Ti²⁰⁺, 1s2s ³S: a two-sided bound from the variance of an open-shell trial state

Electrons 1 and 2 move around a fixed nucleus of charge 22. Their distances from it are a and b, and from each other u, and ∇ acts on the coordinates of both. E is the lowest level with orbital angular momentum 0 and even parity whose spatial part is antisymmetric in 1 and 2. In units of 1/22 bohr and 484 hartree
  H = −∇²/2 + V, with V = −1/a − 1/b + 1/(22u).
The task is to bound E from both sides, without a basis set.

The configurations are |a − b| ≤ u ≤ a + b. The cosines of the triangle's angles at 1, 2 and the nucleus are c₁ = (a² + u² − b²)/(2au), c₂ = (b² + u² − a²)/(2bu) and c = (a² + b² − u²)/(2ab). States of this symmetry are ψ = F(a, b, u) − F(b, a, u). With Δ = ∇²,
  |∇a|² = 1, |∇b|² = 1, |∇u|² = 2, ∇a·∇b = 0, ∇a·∇u = c₁, ∇b·∇u = c₂, Δa = 2/a, Δb = 2/b, Δu = 4/u.
Hψ has the same form, with F replaced by VF − ΔF/2.

Let E₊ be the next level of this symmetry, or the start of its continuum if there is none. On these states (H − E)(H − E₊) ≥ 0, as no level lies between. For a trial state with ⟨H⟩ < E₊ and variance σ² = ⟨H²⟩ − ⟨H⟩², that gives
  ⟨H⟩ − σ²/(E₊ − ⟨H⟩) ≤ E ≤ ⟨H⟩ (Temple's inequality).
E₊ may be replaced by a proved lower bound that is still above ⟨H⟩, but not by a variational estimate, which is too high. So first bound E₊ from below.

Leaving out the repulsion can only lower each level. In what is left, K = −∇²/2 − 1/a − 1/b, the electrons move independently in hydrogen-like orbitals of energy −1/(2n²). Its lowest states of this symmetry are 1s2s, 1s3s, 1s4s and so on, so this alone gives E₊ ≥ −5/9 ≈ −0.556. From here on, proved bounds are rounded outwards at each step, starting from unrounded values. The final window comes from the printed bounds, as does its share of the binding energy, which is rounded up.

To keep part of the repulsion, use Bazley's projection. For orthonormal states |i⟩ and the matrix U with entries ⟨i|u|j⟩, Cauchy–Schwarz gives 1/u ≥ Σ|i⟩(U⁻¹)ᵢⱼ⟨j|. Take the N lowest states of K. Then H is above an operator that is K + U⁻¹/22 on their span, and K on the rest.
  state | level of K | its row of U, up to the diagonal
  1s2s | −5/8 | 6.2616
  1s3s | −5/9 | −1.7758, 13.6115
E₊ is at least the smaller of the N × N matrix's second eigenvalue and the first level of K that is left out.
  N | second eigenvalue | first level left out
  2 | −0.553 | −0.532
With the exact U, N = 2 proves E₊ ≥ −0.553.

Now take F = P exp(−S), with S = αa + βb, where α < β, so that electron 1 is the outer one. Then
  VF − ΔF/2 = (WP + ∇S·∇P − ΔP/2) exp(−S), with W = V + ΔS/2 − |∇S|²/2 = (α − 1)/a + (β − 1)/b + 1/(22u) − α²/2 − β²/2.
The variance is the squared norm of (H − ⟨H⟩)ψ for a normalized ψ. Minimizing σ² itself can drift to the higher, more diffuse levels, where it is smaller. A large variational calculation, which is no part of the proof, puts E near e = −0.617 (computed), so minimize ⟨(H − e)²⟩ = σ² + (⟨H⟩ − e)² instead.
Each round shows how much of the variance lies in a few regions, which are set from that calculation, but chooses its term by scanning a fixed list of 38 terms for P. Any that push α too low or above 0.94β are set aside. The best of the rest, one of the next four and a few drawn at random are shortlisted and optimized more precisely, and the best of them is kept. The tables leave out near-ties with it. For each state that is kept, P is optimized again after S is rounded. These rounds are only computed, and the last state is then treated rigorously.

The outer orbital has one radial node, so start with S = 0.484a + b and P = −1.94 + a.
Then ⟨H⟩ ≈ −0.6165519 and σ² ≈ 4.4×10⁻⁶. Temple's correction is about 4.4×10⁻⁶/0.064 ≈ 6.9×10⁻⁵.

Round 1. Of six regions, which may overlap, those with the most variance are:
  region | probability | share of σ²
  u < 3 | 5% | 62%
  max(a, b) < 3 | 4% | 35%
  c > 0.8 | 10% | 57%
Some shortlisted terms have these values of ∇S·∇g − Δg/2:
  g = a⁴: 4αa³ − 10a²
  g = b: β − 1/b
With all the parameters optimized again for each shortlisted term:
  term | its coefficient | ⟨(H − e)²⟩
  a⁴ | no gain (meaning under about 1%)
  (a² + b² − u²)/(3 + a + b) | −0.0072 | 2.40×10⁻⁶
  b | no gain
  au/(6 + u) | 0.027 | 1.13×10⁻⁶
  (a² + b² − u²)/(3 + a + b)³ | −0.28 | 3.14×10⁻⁶
Keep au/(6 + u). Rounded, S = 0.4855a + b and P = −1.95 + a + 0.027au/(6 + u).
Then ⟨H⟩ ≈ −0.61655542 and σ² ≈ 9.5×10⁻⁷. Temple's correction is about 9.5×10⁻⁷/0.064 ≈ 1.5×10⁻⁵.

Round 2. Of six regions, which may overlap, those with the most variance are:
  region | probability | share of σ²
  u < 3 | 5% | 62%
  max(a, b) < 3 | 4% | 34%
  c > 0.8 | 10% | 48%
Some shortlisted terms have these values of ∇S·∇g − Δg/2:
  g = bu: −2b/u − u/b − c₂ + βu + αbc₁ + βbc₂
  g = abu: −2ab/u − au/b − bu/a − ac₂ − bc₁ + αbu + βau + αabc₁ + βabc₂
  g = a²u: −2a²/u − 3u − 2ac₁ + 2αau + αa²c₁ + βa²c₂
With all the parameters optimized again for each shortlisted term:
  term | its coefficient | ⟨(H − e)²⟩
  bu | 0.0037 | 4.09×10⁻⁷
  b(a² + b² − u²)/(3 + a + b)³ | −0.18 | 7.21×10⁻⁷
  abu | 0.00011 | 1.05×10⁻⁶
  u/(3 + a + b) | −0.044 | 6.68×10⁻⁷
  a²u | 0.000045 | 1.09×10⁻⁶
Keep bu. Rounded, S = 0.4856a + 1.004b and P = −1.93 + a + 0.029au/(6 + u) + 0.0035bu.
Then ⟨H⟩ ≈ −0.61655586 and σ² ≈ 2.2×10⁻⁷. Temple's correction is about 2.2×10⁻⁷/0.064 ≈ 3.4×10⁻⁶.

Round 3. Of six regions, which may overlap, those with the most variance are:
  region | probability | share of σ²
  u < 3 | 5% | 49%
  max(a, b) < 3 | 4% | 38%
  c > 0.8 | 10% | 32%
Some shortlisted terms have these values of ∇S·∇g − Δg/2:
  g = b²/(3 + a + b): −3/(3 + a + b) + 2βb/(3 + a + b) + b²/(a(3 + a + b)²) + 3b/(3 + a + b)² − αb²/(3 + a + b)² − βb²/(3 + a + b)² − 2b²/(3 + a + b)³
  g = b/(3 + a + b): −1/(b(3 + a + b)) + β/(3 + a + b) + 2/(3 + a + b)² + b/(a(3 + a + b)²) − αb/(3 + a + b)² − βb/(3 + a + b)² − 2b/(3 + a + b)³
  g = bu²: −6b − u²/b − 2uc₂ + βu² + 2αbuc₁ + 2βbuc₂
  g = b²/(3 + a + b)²: −3/(3 + a + b)² + 2βb/(3 + a + b)² + 2b²/(a(3 + a + b)³) + 6b/(3 + a + b)³ − 2αb²/(3 + a + b)³ − 2βb²/(3 + a + b)³ − 6b²/(3 + a + b)⁴
With all the parameters optimized again for each shortlisted term:
  term | its coefficient | ⟨(H − e)²⟩
  (a − b)²/(3 + a + b)² | −0.0084 | 3.34×10⁻⁷
  b²/(3 + a + b) | −0.0097 | 3.07×10⁻⁷
  b/(3 + a + b) | 0.024 | 3.19×10⁻⁷
  u/(3 + a + b)² | −0.061 | 3.59×10⁻⁷
  bu² | −0.000053 | 3.86×10⁻⁷
  b²/(3 + a + b)² | −0.059 | 3.21×10⁻⁷
Keep b²/(3 + a + b). Rounded, S = 0.485a + 1.004b and P = −1.93 + a + 0.03au/(6 + u) + 0.0034bu − 0.009b²/(3 + a + b).
Then ⟨H⟩ ≈ −0.61655609 and σ² ≈ 1.2×10⁻⁷. Temple's correction is about 1.2×10⁻⁷/0.064 ≈ 1.9×10⁻⁶.

Round 4. Of six regions, which may overlap, those with the most variance are:
  region | probability | share of σ²
  u < 3 | 5% | 36%
  max(a, b) < 3 | 4% | 23%
  c > 0.8 | 10% | 45%
Some shortlisted terms have these values of ∇S·∇g − Δg/2:
  g = b²: 2βb − 3
  g = ab: −a/b − b/a + αb + βa
  g = au²: −6a − u²/a − 2uc₁ + αu² + 2αauc₁ + 2βauc₂
With all the parameters optimized again for each shortlisted term:
  term | its coefficient | ⟨(H − e)²⟩
  b² | no gain
  (a − b)²/(3 + a + b)² | no gain
  ab | no gain
  au² | −0.000023 | 2.68×10⁻⁷
Keep au². Rounded, S = 0.4846a + 1.0044b and P = −1.926 + a + 0.032au/(6 + u) + 0.0038bu − 0.01b²/(3 + a + b) − 0.00002au².
Then ⟨H⟩ ≈ −0.616556132 and σ² ≈ 7.5×10⁻⁸. Temple's correction is about 7.5×10⁻⁸/0.064 ≈ 1.2×10⁻⁶.

Round 5. Of six regions, which may overlap, those with the most variance are:
  region | probability | share of σ²
  u < 3 | 5% | 27%
  min(a, b) < 0.5 | 9% | 25%
  c > 0.8 | 10% | 36%
Some shortlisted terms have these values of ∇S·∇g − Δg/2:
  g = ab²: −3a − b²/a + αb² + 2βab
  g = au: −2a/u − u/a − c₁ + αu + αac₁ + βac₂
  g = a²: 2αa − 3
With all the parameters optimized again for each shortlisted term:
  term | its coefficient | ⟨(H − e)²⟩
  u/(3 + a + b) | no gain
  ab² | 0.000085 | 2.60×10⁻⁷
  au | no gain
  a² | no gain
Keep ab². Rounded, S = 0.4845a + 1.0045b and P = −1.926 + a + 0.032au/(6 + u) + 0.0038bu − 0.012b²/(3 + a + b) − 0.00003au² + 0.00009ab².
Then ⟨H⟩ ≈ −0.616556126 and σ² ≈ 6.8×10⁻⁸. Temple's correction is about 6.8×10⁻⁸/0.064 ≈ 1.1×10⁻⁶.
In one more round, the best usable term cuts ⟨(H − e)²⟩ by less than the 8% required after round 5, so stop here.

For the last state kept, quadrature with rigorous error bounds gives ⟨H⟩ ≈ −0.616556126 and σ² ≤ 6.76×10⁻⁸. Temple's correction is at most 6.76×10⁻⁸/0.0635 ≤ 1.07×10⁻⁶, which proves −0.61655720 ≤ E ≤ −0.61655612.

The window is 1.1×10⁻⁶ wide, at most 9.3×10⁻⁶ of the binding energy below the continuum at −0.5.